A relativistic kinetic energy with a linear-plus-quadratic potential on the line

(a) A particle on the line has H = √(p² + M²) + V with M = 1/2 and V = x²/2 − |x|/4 (ħ = c = 1). Enclose its lowest energy E₀ among odd states.
(b) As in (a), with V = x²/2 − |x|/2.
(c) As in (a), with V = x²/2 − |x|.

Bounds are rounded outwards (lower ones down, upper ones up), and Kato's constant is rounded down. Gaps and percentages come from the rounded numbers as printed.

(a) Writing ψ = xf(|x|) makes f a radial function in 3 dimensions, on which |p| acts as it does there. As e^(−t|p|) preserves positivity, Barta's |p| ≥ (|p|φ)/φ holds for φ > 0. On the Poisson kernel b(b² + x²)^(−2), and on its integral over b, |p| acts as −∂/∂b. Take x > 0, since all terms are even. By Cauchy–Schwarz, √(p² + M²) ≥ k|p| + M√(1 − k²) for 0 ≤ k ≤ 1.

Kato's inequality has the constant 2/π > 5/8 here, so |p| ≥ (5/8)/x. With k = 4/5 and U = V + (4/5)((5/8)/x),
  x(U − 18/25) = x³/2 − x²/4 − 18x/25 + 1/2 = (x − 1)²(x/2 + 29/300) + (49/75)(x − 11/14)² ≥ 0
so E₀ ≥ 18/25 + 3/10 = 51/50 = 1.02.

φ = (1 + x²)^(−1) gives |p| ≥ 2/(1 + x²). With k = 12/13 and U = V + (12/13)(2/(1 + x²)),
  (x² + 1)(U − 17/15) = x⁴/2 − x³/4 − 19x²/30 − x/4 + 139/195 = x(x − 1)²(x/2 + 3/4) + (11/30)(x − 15/11)² + 133/4290 ≥ 0
so E₀ ≥ 17/15 + 5/26 = 517/390 > 1.325.

φ = (25/9 + x²)^(−2) gives |p| ≥ (5 − 3x²/5)/(25/9 + x²). With k = 12/13 and U = V + (12/13)((5 − 3x²/5)/(25/9 + x²)),
  (9x² + 25)(U − 13/10) = 9x⁴/2 − 9x³/4 − 272x²/65 − 25x/4 + 235/26 = x(x − 1)²(9x/2 + 27/4) + (313/65)(x − 845/626)² + 4305/16276 ≥ 0
so E₀ ≥ 13/10 + 5/26 = 97/65 > 1.492.

Upper bound. The state f = e^(−a²x²/2) has ⟨H⟩ ≤ √(3a²/2 + 1/4) + 3/(4a²) − 1/(2√π·a), by concavity of the root. That is least near a = 1.02, and a = 1 gives E₀ ≤ √7/2 + 3/4 − 1/(2√π) < 1.791.

So 1.492 ≤ E₀ ≤ 1.791, a gap of 24% of the height above M + min V (1.24). Numerically (uncertified) E₀ ≈ 1.7130. On the same scale the lower bounds 1.020, 1.325 and 1.492 miss it by 56%, 31% and 18%, and the upper by 6.3%.

(b) Kato's inequality has the constant 2/π > 5/8 here, so |p| ≥ (5/8)/x. With k = 4/5 and U = V + (4/5)((5/8)/x),
  x(U − 1/2) = x³/2 − x²/2 − x/2 + 1/2 = (x − 1)²(x/2 + 1/2) ≥ 0
so E₀ ≥ 1/2 + 3/10 = 4/5 = 0.8.

φ = (1 + x²)^(−1) gives |p| ≥ 2/(1 + x²). With k = 4/5 and U = V + (4/5)(2/(1 + x²)),
  (x² + 1)(U − 3/4) = x⁴/2 − x³/2 − x²/4 − x/2 + 17/20 = (x − 7/6)²(x²/2 + 2x/3 + 153/245) + x²/1960 + 47x/945 ≥ 0
so E₀ ≥ 3/4 + 3/10 = 21/20 = 1.05.

φ = (4 + x²)^(−2) gives |p| ≥ (6 − x²/2)/(4 + x²). With k = 12/13 and U = V + (12/13)((6 − x²/2)/(4 + x²)),
  (x² + 4)(U − 1) = x⁴/2 − x³/2 + 7x²/13 − 2x + 20/13 = (x − 1)²(x²/2 + x/2 + 1/26) + (x − 63/52)² + 87/2704 ≥ 0
so E₀ ≥ 1 + 5/26 = 31/26 > 1.19.

Upper bound. The state f = e^(−a²x²/2) has ⟨H⟩ ≤ √(3a²/2 + 1/4) + 3/(4a²) − 1/(√π·a), by concavity of the root. That is least near a = 0.950, and a = 1 gives E₀ ≤ √7/2 + 3/4 − 1/√π < 1.51.

So 1.19 ≤ E₀ ≤ 1.51, a gap of 30% of the height above M + min V (1.06). Numerically (uncertified) E₀ ≈ 1.435. On the same scale the lower bounds 0.80, 1.05 and 1.19 miss it by 60%, 36% and 23%, and the upper by 7.1%.

(c) Kato's inequality has the constant 2/π > 5/8 here, so |p| ≥ (5/8)/x. With k = 3/5 and U = V + (3/5)((5/8)/x),
  x(U + 1/5) = x³/2 − x² + x/5 + 3/8 = (x − 5/4)²(x/2 + 6/25) + x²/100 + 3x/160 ≥ 0
so E₀ ≥ −1/5 + 2/5 = 1/5 = 0.2.

φ = (1 + x²)^(−1) gives |p| ≥ 2/(1 + x²). With k = 4/5 and U = V + (4/5)(2/(1 + x²)),
  (x² + 1)(U − 1/10) = x⁴/2 − x³ + 2x²/5 − x + 3/2 = (x − 3/2)²(x²/2 + x/2 + 43/72) + (8/45)(x − 15/16)² ≥ 0
so E₀ ≥ 1/10 + 3/10 = 2/5 = 0.4.

φ = (4 + x²)^(−2) gives |p| ≥ (6 − x²/2)/(4 + x²). With k = 4/5 and U = V + (4/5)((6 − x²/2)/(4 + x²)),
  (x² + 4)(U − 6/25) = x⁴/2 − x³ + 34x²/25 − 4x + 96/25 = (x − 3/2)²(x²/2 + 112x/225 + 128/75) + x³/450 + 13x²/600 ≥ 0
so E₀ ≥ 6/25 + 3/10 = 27/50 = 0.54.

Upper bound. The state f = e^(−a²x²/2) has ⟨H⟩ ≤ √(3a²/2 + 1/4) + 3/(4a²) − 2/(√π·a), by concavity of the root. That is least near a = 0.811, and a = 4/5 gives E₀ ≤ 11/10 + 75/64 − 5/(2√π) < 0.862.

So 0.540 ≤ E₀ ≤ 0.862, a gap of 40% of the height above M + min V (0.803). Numerically (uncertified) E₀ ≈ 0.8030. On the same scale the lower bounds 0.200, 0.400 and 0.540 miss it by 75%, 50% and 33%, and the upper by 7.3%.